Magnetization curves of an Ising model on the square-octagon lattice, with J₁, J₂, J₃, J₄ and J₅

The infinite square-octagon lattice consists of the integer points (x, y) with exactly one coordinate divisible by 3, with metric R² = x² + y². Each site has a spin σ = ±1, and H = Σ J σᵢσⱼ, counting each pair once, with couplings labelled by symmetry class.

class | R² | example | pairs per site
1 | 1 | (1,0) to (2,0) | 1/2
2 | 2 | (1,0) to (0,1) | 1
3 | 4 | (−1,0) to (1,0) | 1/2
4 | 5 | (2,0) to (0,1) | 2
5 | 8 | (2,0) to (0,2) | 1

Bound the least energy per site E₀ at each magnetization M from 0 to 1, for (J₁, J₂, J₃, J₄, J₅) = (6, 4, 6, −1, 4), (−6, 4, 3, 2, 2), (5, 1, 2, 5, 3), (10, 5, 4, 2, 5) and (3, 1, 1, 1, 1).

With spatial averages M = ⟨σ⟩ and C = ⟨σᵢσⱼ⟩, the energy per site is E = (1/2)J₁C₁ + J₂C₂ + (1/2)J₃C₃ + 2J₄C₄ + J₅C₅. An inequality that holds in every state of a small cluster can be averaged over all the cluster's symmetry images. That makes it a linear constraint on these moments in any configuration, periodic or not. Below, a, b, c, … are the values on a cluster's sites, in order, and brackets give the classes of their pairs. Coexisting domains of two structures attain the chord between their points (M, E). Kanamori's method proves a chord to be E₀ by writing E minus the chord as a sum of nonnegative terms.

For (6, 4, 6, −1, 4), E = 3C₁ + 4C₂ + 3C₃ − 2C₄ + 4C₅. A search of periodic cells suggests these structures, with moments (M, C₁, C₂, C₃, C₄, C₅):
I: σ = −1 only where 3x + y ≡ 0, 1, 5 mod 6 (8-site cell); (0, −1, −1, 1, 1, −1); E = −10
II: σ = −1 only at (−1,0), (0,2), with periods (3,3), (3,−3) (8-site cell); (1/2, 0, 0, 0, 1/2, 0); E = −1
III: σ = +1 everywhere; (1, 1, 1, 1, 1, 1); E = 12

On the pair a (2,0), b (0,2) [in class 5], L₁ = ⟨(1−a)(1−b)⟩ = 1 − 2M + C₅ ≥ 0.
On (1,0), (2,0) [in class 1], L₂ = ⟨(1−a)(1−b)⟩ = 1 − 2M + C₁ ≥ 0.
On the triangle a (−1,0), b (1,0), c (0,2) [ab in class 3; ac, bc in 4], ⟨(a+b−c)²⟩ = 3 + 2C₃ − 4C₄ ≥ 1, as the sum is odd, so L₃ = 1 + C₃ − 2C₄ ≥ 0.
On the square a (0,−1), b (−1,0), c (1,0), d (0,1) [ab, ac, bd, cd in 2; ad, bc in 3], ⟨(a+b+c+d−1)²⟩ = 5 − 8M + 8C₂ + 4C₃ ≥ 1, so L₄ = 1 − 2M + 2C₂ + C₃ ≥ 0.
Chord I–II is exact, as E − (18M − 10) = 4L₁ + 3L₂ + L₃ + 2L₄ ≥ 0.
On (−1,0), (1,0) [in class 3], L₅ = ⟨(1−a)(1−b)⟩ = 1 − 2M + C₃ ≥ 0.
On (1,0), (0,1) [in class 2], L₆ = ⟨(1−a)(1−b)⟩ = 1 − 2M + C₂ ≥ 0.
Chord II–III is exact, as E − (26M − 14) = 4L₁ + 3L₂ + L₃ + 2L₅ + 4L₆ ≥ 0.

So in a field, with energy E − hM, M = 0 for 0 < h < 18, M = 1/2 for 18 < h < 26 and M = 1 for h > 26. A linear program at fixed M also bounds E₀, starting from the range that the one-site moment leaves each term alone (Fréchet's inequalities). The table gives its bound at the M of I and II as larger clusters are admitted, and the worst gap there, relative to the 10 by which I beats a random arrangement with the same M, which has E = 0.

M | 0 | 1/2 | gap
each term alone (Fréchet) | −16 | −2 | 60%
plus L on ≤ 3 sites | −14 | −1 | 40%
plus L on ≤ 4 sites | −10 | −1 | 0

For (−6, 4, 3, 2, 2), E = −3C₁ + 4C₂ + (3/2)C₃ + 4C₄ + 2C₅. The candidates are:
IV: σ = −1 only where x ≡ 0 mod 3 (4-site cell); (0, 1, −1, 1, −1, −1); E = −23/2
V: σ = −1 only where 3x + y ≡ 1, 2 mod 6 (8-site cell); (1/2, 1, 0, 0, 0, 0); E = −3
III: M = 1, E = 17/2

On (2,0), (0,1) [in class 4], L₇ = ⟨(1−a)(1−b)⟩ = 1 − 2M + C₄ ≥ 0.
Chord IV–V is exact, as E − (17M − 23/2) = 2L₁ + (3/2)L₄ + L₆ + 4L₇ + 3(1 − C₁) ≥ 0.
Chord V–III is exact, as E − (23M − 29/2) = 2L₁ + (3/2)L₅ + 4L₆ + 4L₇ + 3(1 − C₁) ≥ 0.
So M = 0 for 0 < h < 17, M = 1/2 for 17 < h < 23 and M = 1 for h > 23. At M = 0 the linear program's bound, with Fréchet's inequalities always kept, drops from −23/2 to −29/2 without L₄. No other single L matters there.

For (5, 1, 2, 5, 3), E = (5/2)C₁ + C₂ + C₃ + 10C₄ + 3C₅. The candidates are:
IV: M = 0, E = −21/2
VI: σ = −1 only at (1,0), (4,0), (5,0), (8,0), (0,1), (0,4), (0,5), (0,8), with periods (3,3), (9,−9) (24-site cell); (1/3, 1/3, 0, −1/3, −1/3, −1/3); E = −23/6
VII: σ = −1 only where y ≡ 2 mod 3 (4-site cell); (1/2, 0, 0, 0, 0, 0); E = 0
III: M = 1, E = 35/2

On the sites of L₃, (a+b+c)² ≥ 1 gives L₈ = 1 + C₃ + 2C₄ ≥ 0.
On a (0,−1), b (1,0), c (2,0), d (0,1) [bc in 1; ab, bd in 2; ad in 3; ac, cd in 4], ⟨(a+b+c+d−1)²⟩ = 5 − 8M + 2C₁ + 4C₂ + 2C₃ + 4C₄ ≥ 1, so L₉ = 2 − 4M + C₁ + 2C₂ + C₃ + 2C₄ ≥ 0.
On a (1,0), b (2,0), c (0,1), d (0,2), e (3,2), f (2,3), add these lines, whose means follow the arrows:
  −(e + f) − 2(a + b + c + d) → −10M
  ab + cd → 2C₁
  ac − ef → 0, in class 2
  ad + bc + be + df → 4C₄
  ae + bd + cf → 3C₅
Over 2⁶ states the least sum is −5, so L₁₀ = 5 − 10M + 2C₁ + 4C₄ + 3C₅ ≥ 0.
Chord IV–VI is exact, as E − (20M − 21/2) = 4L₇ + (1/2)L₈ + (1/2)L₉ + L₁₀ ≥ 0.
Chord VI–VII is exact, as E − (23M − 23/2) = (1/2)L₅ + 5L₇ + (1/2)L₉ + L₁₀ ≥ 0.
Chord VII–III is exact, as E − (35M − 35/2) = 3L₁ + (5/2)L₂ + L₅ + L₆ + 10L₇ ≥ 0.
So M = 0 for 0 < h < 20, M = 1/3 for 20 < h < 23, M = 1/2 for 23 < h < 35 and M = 1 for h > 35. At M = 0 the linear program's bound drops from −21/2 to −23/2 without L₈, −23/2 without L₉ and −29/2 without L₁₀. No other single L matters there.

For (10, 5, 4, 2, 5), E = 5C₁ + 5C₂ + 2C₃ + 4C₄ + 5C₅. The candidates are:
I: M = 0, E = −9
VIII: σ = −1 only at (−4,0), (1,0), (5,0), (0,1), (3,1), (0,5), with periods (3,3), (6,−6) (16-site cell); (1/4, −1/2, 0, −1/2, 1/4, −1/2); E = −5
VII: M = 1/2, E = 0
III: M = 1, E = 21

On a (1,0), b (2,0), c (0,1), d (0,2) [ab, cd in 1; ac in 2; ad, bc in 4; bd in 5], ⟨(a+b+c+d−1)²⟩ = 5 − 8M + 4C₁ + 2C₂ + 4C₄ + 2C₅ ≥ 1, so L₁₁ = 2 − 4M + 2C₁ + C₂ + 2C₄ + C₅ ≥ 0.
On a (0,−2), b (0,−1), c (−2,0), d (−1,0), e (1,0), f (2,0), g (0,1), k (0,2), add:
  −(b + d + e + g) − 2(a + c + f + k) → −12M
  2(ab + cd + ef + gk) → 8C₁
  bd + be + dg + eg → 4C₂
  bg + de → 2C₃
  ad + ae + bc + bf + cg + dk + ek + fg → 8C₄
  2(ac + af + ck + fk) → 8C₅
Over 2⁸ states the least sum is −10, so L₁₂ = 5 − 6M + 4C₁ + 2C₂ + C₃ + 4C₄ + 4C₅ ≥ 0.
Chord I–VIII is exact, as E − (16M − 9) = 2L₁ + (1/2)L₃ + (5/4)L₄ + 2L₁₁ + (1/4)L₁₂ ≥ 0.
Chord VIII–VII is exact, as E − (20M − 10) = 3L₁ + L₂ + (3/2)L₄ + (1/2)L₅ + 2L₁₁ ≥ 0.
Chord VII–III is exact, as E − (42M − 21) = 5L₁ + 5L₂ + 2L₅ + 5L₆ + 4L₇ ≥ 0.
So M = 0 for 0 < h < 16, M = 1/4 for 16 < h < 20, M = 1/2 for 20 < h < 42 and M = 1 for h > 42. At M = 0 the linear program's bound drops from −9 to −47/5 without L₄ and −19/2 without L₁₂. No other single L matters there.

For (3, 1, 1, 1, 1), E = (3/2)C₁ + C₂ + (1/2)C₃ + 2C₄ + C₅. The candidates are:
IX: σ = −1 only where x − y ≡ 1 mod 3 (4-site cell); (0, −1, 0, −1, 0, 0); E = −2
X: σ = −1 only where 4x + 3y ≡ 0, 1, 8, 9 mod 12 (16-site cell); (1/4, 0, 0, −1/2, −1/4, −1/2); E = −5/4
VII: M = 1/2, E = 0
III: M = 1, E = 6

Chord IX–X is exact, as E − (3M − 2) = (1/6)L₈ + (1/6)L₉ + (1/3)L₁₁ + (1/6)L₁₂ ≥ 0.
Chord X–VII is exact, as E − (5M − 5/2) = (1/12)L₄ + (1/4)L₅ + (1/6)L₉ + (1/6)L₁₀ + (1/2)L₁₁ ≥ 0.
Chord VII–III is exact, as E − (12M − 6) = L₁ + (3/2)L₂ + (1/2)L₅ + L₆ + 2L₇ ≥ 0.
So M = 0 for 0 < h < 3, M = 1/4 for 3 < h < 5, M = 1/2 for 5 < h < 12 and M = 1 for h > 12. At M = 0 the linear program's bound drops from −2 to −7/3 without L₈, −5/2 without L₁₁ and −9/4 without L₁₂. No other single L matters there.

The searches whose results were kept took 0.3 s, with candidate clusters and inequalities already listed.